Four neutrons in the 0g9/2 shell with a delta force: bounds on the lowest I = 4 level

Four neutrons occupy one j = 9/2 orbit, a finite basis of 10 states, as in the simplest model of ⁷²Ni on a ⁶⁸Ni core. In MeV,
H = −2 n₀ − 0.48 n₂ − 0.25 n₄ − 0.15 n₆ − 0.08 n₈,
where n_J counts the pairs of angular momentum J = 0, 2, …, 8. The pair energies are those of an attractive contact force, scaled and rounded. Bound E, the lowest of the three levels with total spin I = 4.

Bounds are rounded outwards (lower ones down, upper ones up), and the certificate's collected terms down. Gaps and percentages come from the printed numbers.

⟨H⟩ depends only on the mean n_J ≥ 0, so minimizing it under any conditions that every state obeys bounds E from below. There are 4·3/2 = 6 pairs, so E ≥ 6·(−2) = −12. Written as a sum over pairs, I² fixes X = 6 n₂ + 20 n₄ + 42 n₆ + 72 n₈ at I(I + 1) + 4·2·j(j + 1) = 20 + 198 = 218. These sum rules give −6.187, at n₀ = 107/36 and n₈ = 109/36.

The square of the rank-k multipole operator (k = 2, …, 9) can't be negative. Recoupled into pairs, it is G_k = 4 + 2 Σ R_k(J) n_J ≥ 0, with R_k(J) = −10{9/2 9/2 J; 9/2 9/2 k} (a 6j symbol). With v particles unpaired (the seniority), the quasi-spin Casimir gives n₀ = (4 − v)(8 − v)/20. The levels divide into 1 with v = 2 and 2 with v = 4, so n₀ ≤ 3/5.

Of these 9 inequalities the minimum violates five. Each step imposes the violated one that raises the bound most. Only the closest runners-up are named, and bounds come from the unrounded minima.
1. Imposing n₀ ≤ 3/5 gives E ≥ −2.668, at n₀ = 3/5, n₂ ≈ 2.588 and n₈ ≈ 2.812. In its place, G₃ (which was −4.9) would give −4.171, G₅ (which was −3.4) would give −4.308 and G₉ (which was −1.9) would give −4.439.
2. G₃ = 4 − (858 n₀ + 299 n₂ − 347 n₄ − 160 n₆ + 420 n₈)/429 is −1.76 there. Imposing G₃ ≥ 0 gives E ≥ −2.507, at n₀ = 3/5, n₂ ≈ 1.94, n₆ ≈ 1.44 and n₈ ≈ 2.03. In its place, G₉ (which was −0.024) would give −2.662.
Now all 9 hold. For a certificate, subtract the conditions with rounded multipliers, collect terms, and give all 6 pairs the lowest coefficient:
H ≥ H − 1.362 (3/5 − n₀) − 0.09137 G₃ − 0.006451 (X − 218)
≥ 0.2236 − 0.4553 n₀ − 0.4551 n₂ − 0.4530 n₄ − 0.4551 n₆ − 0.4551 n₈
≥ 0.2236 − 6·0.4553 ≥ −2.509. The unrounded certificate, which isn't printed, proves the stronger −2.507.
Leaving out one group at a time, the linear program falls to −3.714 without seniority and to −2.668 without the odd-rank G_k, and can spare the even-rank G_k.

Trial states in this sector bound E from above. One of greatest G₂, with n_J ≈ 0, 2.06, 1.00, 0.87, 2.07, gives E ≤ −1.534. The best I = 4 vector in 13 determinants (5 ms), with n_J ≈ 0.60, 0.68, 1.04, 2.40, 1.28, gives E ≤ −2.247. (The state of seniority 2 does as well, to three decimals.) The best vector's excess of 0.262 MeV over −2.509 comes from the certificate's terms (multiplier times value in the unrounded state), led by 0.09137·2.81 for G₃ (98%).

For O of the form a†a†a† (T1) or a†a†a (T2), the three-body terms of O†O + OO† ≥ 0 cancel, which leaves 22 matrix conditions on the n_J, of size ≤ 5. Step 2 violates eight, above all T2 at rank 3/2. That one implies −78 n₀ − 51 n₂ + 266 n₄ + 78 n₆ − 62 n₈ ≥ 0, where step 2 has −159, and this cut alone gives −2.505. With all 22, a minimum (uncertified) has n_J ≈ 0.60, 1.52, 0.82, 0.93, 2.13.
conditions | E ≥ | gap | time
sum rules | −6.187 | 205% | <1 ms
linear program | −2.507 | 14% | <1 ms
+ T1 | −2.506 | 13% | 20 ms
+ T2 | −2.444 | 10% | 40 ms
Gaps to the upper bound are shares of the 1.92 MeV spread of the pair energies. So −2.444 ≤ E ≤ −2.247 MeV, with the lower bound from the T2 row, whose own certificate isn't printed.

Adding ⟨H⟩ ≤ −2.24 and extremizing each n_J encloses its mean in the true lowest state.
J | linear program | + T1, T2
0 | 0.40 to 0.60 | 0.45 to 0.60
2 | 0.26 to 2.25 | 0.30 to 1.71
4 | 0.00 to 2.95 | 0.20 to 2.78
6 | 0.00 to 3.83 | 0.22 to 3.56
8 | 0.72 to 2.60 | 0.82 to 2.27
An average state has n₀ = 2/15, so the lowest one has at least 3.3 times as many J = 0 pairs.